Casimir bounds for a Heisenberg magnet on the infinite simple cubic lattice

Site i has spin sᵢ and spin vector Sᵢ (ħ = 1), for which its name also stands. Letters name the sites of a cell, subscripts give the cell's coordinates, and H is the sum of h over all translations. Enclose the ground-state energy per cell, e₀, for
  (a) h = a₀₀₀·a₁₀₀ + a₀₀₀·a₀₁₀ + a₀₀₀·a₀₀₁, with all spins 1
  (b) h = 3a₀₀₀·a₁₀₀ + 3a₀₀₀·a₀₁₀ + a₀₀₀·a₀₀₁, with all spins 3/2
  (c) h = 3a₀₀₀·a₁₀₀ + 3a₀₀₀·a₀₁₀ + 2a₀₀₀·a₀₀₁, with all spins 1
  (d) h = 3a₀₀₀·a₁₀₀ + 3a₀₀₀·a₀₁₀ + a₀₀₀·a₀₀₁, with all spins 1

(a) Giving each term its own lowest eigenvalue, e₀ ≥ −6. Larger blocks can do better, and the addition of angular momenta solves some of them. Translates of a term count as the same term.

If the spins of two groups of sites add up to p ≥ q, the scalar product of their spin vectors is at least −q(p + 1). Allowing stars (a site with some of its neighbours), write h as the sum of the left sides in
  (1/2)a₁₁₁·(a₁₁₀ + a₁₀₁ + a₀₁₁ + a₂₁₁ + a₁₂₁ + a₁₁₂) ≥ −(1/2)·1·7 = −7/2
The shared terms add up: (1/2)·2 = 1 for a₀₀₀·a₀₀₁, a₀₀₀·a₀₁₀, a₀₀₀·a₁₀₀. So e₀ ≥ −7/2 = −3.5. Allowing bipartite blocks (two groups with every bond between them) gains nothing.

For an upper bound, take the state, repeated under the translations (x, y, z) with x + y + z even, with
  a₀₀₀ᶻ = −1, a₁₀₀ᶻ = 1
A bond between separate factors of the state gives ⟨Sᵢᶻ⟩⟨Sⱼᶻ⟩. Two cells give e₀ ≤ [−1 − 1 − 1 − 1 − 1 − 1]/2 = −3.

Hence −3.5 ≤ e₀ ≤ −3, a gap of 17% of the trial energy's depth below the spectrum's mean (at 0).

(b) Term by term, e₀ ≥ −105/4.

Allowing stars, write h as the sum of the left sides in
  a₁₁₀·(a₁₀₀ + a₀₁₀ + a₂₁₀ + a₁₂₀) ≥ −(3/2)·7 = −21/2
  (1/2)a₁₁₁·(a₁₁₀ + a₁₀₁ + a₀₁₁ + a₂₁₁ + a₁₂₁ + a₁₁₂) ≥ −(1/2)·(3/2)·10 = −15/2
Here 1·2 + (1/2)·2 = 3 for a₀₀₀·a₀₁₀, a₀₀₀·a₁₀₀; (1/2)·2 = 1 for a₀₀₀·a₀₀₁. So e₀ ≥ −18. Allowing bipartite blocks gains nothing.

For an upper bound, take the state, repeated under the translations (x, y, z) with x + y + z even, with
  a₀₀₀ᶻ = 3/2, a₁₀₀ᶻ = −3/2
Two cells give e₀ ≤ [3·(3/2)·(−3/2) + 3·(3/2)·(−3/2) + (3/2)·(−3/2) + 3·(−3/2)·(3/2) + 3·(−3/2)·(3/2) + (−3/2)·(3/2)]/2 = −63/4 = −15.75.

Hence −18 ≤ e₀ ≤ −15.75, a gap of 14% of the trial energy's depth below the spectrum's mean (at 0).

(c) Term by term, e₀ ≥ −16.

Allowing stars, write h as the sum of the left sides in
  (1/2)a₁₁₀·(a₁₀₀ + a₀₁₀ + a₂₁₀ + a₁₂₀) ≥ −(1/2)·1·5 = −5/2
  a₁₁₁·(a₁₁₀ + a₁₀₁ + a₀₁₁ + a₂₁₁ + a₁₂₁ + a₁₁₂) ≥ −1·7 = −7
Here (1/2)·2 + 1·2 = 3 for a₀₀₀·a₀₁₀, a₀₀₀·a₁₀₀; 1·2 = 2 for a₀₀₀·a₀₀₁. So e₀ ≥ −19/2 = −9.5. Allowing bipartite blocks gains nothing.

For an upper bound, take the state, repeated under the translations (x, y, z) with x + y + z even, with
  a₀₀₀ᶻ = 1, a₁₀₀ᶻ = −1
Two cells give e₀ ≤ [3·(−1) + 3·(−1) + 2·(−1) + 3·(−1) + 3·(−1) + 2·(−1)]/2 = −8.

Hence −9.5 ≤ e₀ ≤ −8, a gap of 19% of the trial energy's depth below the spectrum's mean (at 0).

(d) Term by term, e₀ ≥ −14.

Allowing stars, write h as the sum of the left sides in
  a₁₁₀·(a₁₀₀ + a₀₁₀ + a₂₁₀ + a₁₂₀) ≥ −1·5 = −5
  (1/2)a₁₁₁·(a₁₁₀ + a₁₀₁ + a₀₁₁ + a₂₁₁ + a₁₂₁ + a₁₁₂) ≥ −(1/2)·1·7 = −7/2
Here 1·2 + (1/2)·2 = 3 for a₀₀₀·a₀₁₀, a₀₀₀·a₁₀₀; (1/2)·2 = 1 for a₀₀₀·a₀₀₁. So e₀ ≥ −17/2 = −8.5. Allowing bipartite blocks gains nothing.

For an upper bound, take the state, repeated under the translations (x, y, z) with x + y + z even, with
  a₀₀₀ᶻ = −1, a₁₀₀ᶻ = 1
Two cells give e₀ ≤ [3·(−1) + 3·(−1) − 1 + 3·(−1) + 3·(−1) − 1]/2 = −7.

Hence −8.5 ≤ e₀ ≤ −7, a gap of 21% of the trial energy's depth below the spectrum's mean (at 0).